12 repelling beads joined by 11 springs into a tree

Classical beads a to l move in three dimensions. Each of the springs ab, bc, bk, bl, cd, ch, ci, cj, de, df, dg has the energy r²/2, and each of the 66 pairs of beads adds 1/r, r being their distance. Springs can cross. Enclose the lowest energy E₀.

Bounds are rounded outwards (lower ones down, upper ones up), the best c down, and energies in other dimensions up. Unless stated otherwise, gaps come from the printed bounds.

For any w > 0, 1/r ≥ m(w) − wr²/2 with m = (3/2)w^(1/3), and equality at w = 1/r³. Giving each pair a weight w leaves Σ m(w) plus a quadratic form in the positions, with the matrix Ω = L − L(w), where L is the springs' graph Laplacian and L(w) that of the weights. So Ω ⪰ 0 proves E₀ ≥ Σ m(w).

Equal weights. The degrees are 1, 4, 5, 4, 1, 1, 1, 1, 1, 1, 1, 1, and det(λ − L) = λ(λ − 1)⁶(λ − 4)(λ² − 5λ + 1)(λ² − 7λ + 3). Its lowest nonzero root, 0.2087, must cover the eigenvalue 12w of L(w), so w = 0.01739 (rounded down) and E₀ ≥ 25.64.

Paths. There are 11, 22, 24, 9 pairs at graph distances D = 1, 2, 3, 4. Try w = c/D³. By Cauchy–Schwarz a pair's r² is at most D times the sum of r² along a shortest path, so it loads each spring there by c/D², shared equally among such paths. The loads, divided by c, are
bc cd: 1 + 7/4 + 15/9 + 9/16 = 4.9792
ch ci cj: 1 + 4/4 + 6/9 = 2.6667
ab bk bl de df dg: 1 + 3/4 + 4/9 + 3/16 = 2.3819
Loads up to 1 keep Ω ⪰ 0, so c ≈ 0.2008. The unrounded c gives m ≈ 0.8784, 0.4392, 0.2928, 0.2196 and E₀ ≥ 28.32. Testing Ω directly allows c = 0.302, for 32.45.

Free weights. E is convex in the Gram matrix of the beads, so its minimum in 11 dimensions is easy to find, and its unrounded distances give the best w, here rounded down.
pairs | D | r | w | m | r in 3D
ab bk bl de df dg | 1 | 1.331 | 0.424 | 1.1269 | 1.33
bc cd | 1 | 2.092 | 0.109 | 0.7165 | 2.15
ch ci cj | 1 | 1.343 | 0.413 | 1.1171 | 1.29
ac ce cf cg ck cl | 2 | 3.056 | 0.035 | 0.4907 | 3.12
ak al ef eg fg kl | 2 | 1.889 | 0.148 | 0.7934 | 1.87
bd | 2 | 3.919 | 0.0166 | 0.3826 | 4.29
bh bi bj dh di dj | 2 | 2.663 | 0.0529 | 0.5631 | 2.50
hi hj ij | 2 | 2.060 | 0.114 | 0.7273 | 2.24
ad be bf bg dk dl | 3 | 4.771 | 0.0092 | 0.3143 | 5.19
ah ai aj eh ei ej fh fi fj gh gi gj hk hl ik il jk jl | 3 | 3.518 | 0.0229 | 0.4260 | 3.16–3.77
ae af ag ek el fk fl gk gl | 4 | 5.574 | 0.00577 | 0.2690 | 5.86–6.15
Ω has the diagonal 0.15, 2.416, 3.333, 2.416, 0.15, 0.15, 0.15, 0.116, 0.116, 0.116, 0.15, 0.15, and exact elimination finds only the positive pivots 0.150, 0.201, 0.481, 1.39, 0.001, 0.001, 0.0006, 0.001, 0.001, 0.0006, 0.0009. So E₀ ≥ 37.16. Weights of 14 digits (0.02 s) give 37.18, and with the best of 150 descents in 3D,
37.18 ≤ E₀ ≤ 37.33.

Relative to the upper bound, the gap is 31% with equal weights, 24% with paths, 13% with the best c and 0.40% with free weights. The relaxed optimum spans 8 dimensions (numerically), with Σx² = 50.7, 5.57, 2.12, 2.12, 1.78, 1.78, 1.78, 1.78 along its principal axes. The trial has Σx² = 60.6, 6.00, 6.00. Of the gap, from unrounded values, under 0.1% is the quadratic form Ω, and the tangents lose over 99.9%, led by the rows of ah (49.2%), ae (13.0%) and hi (11.3%). The best energies found in 1D (53.61) and in 2D (38.20) obey the same bound.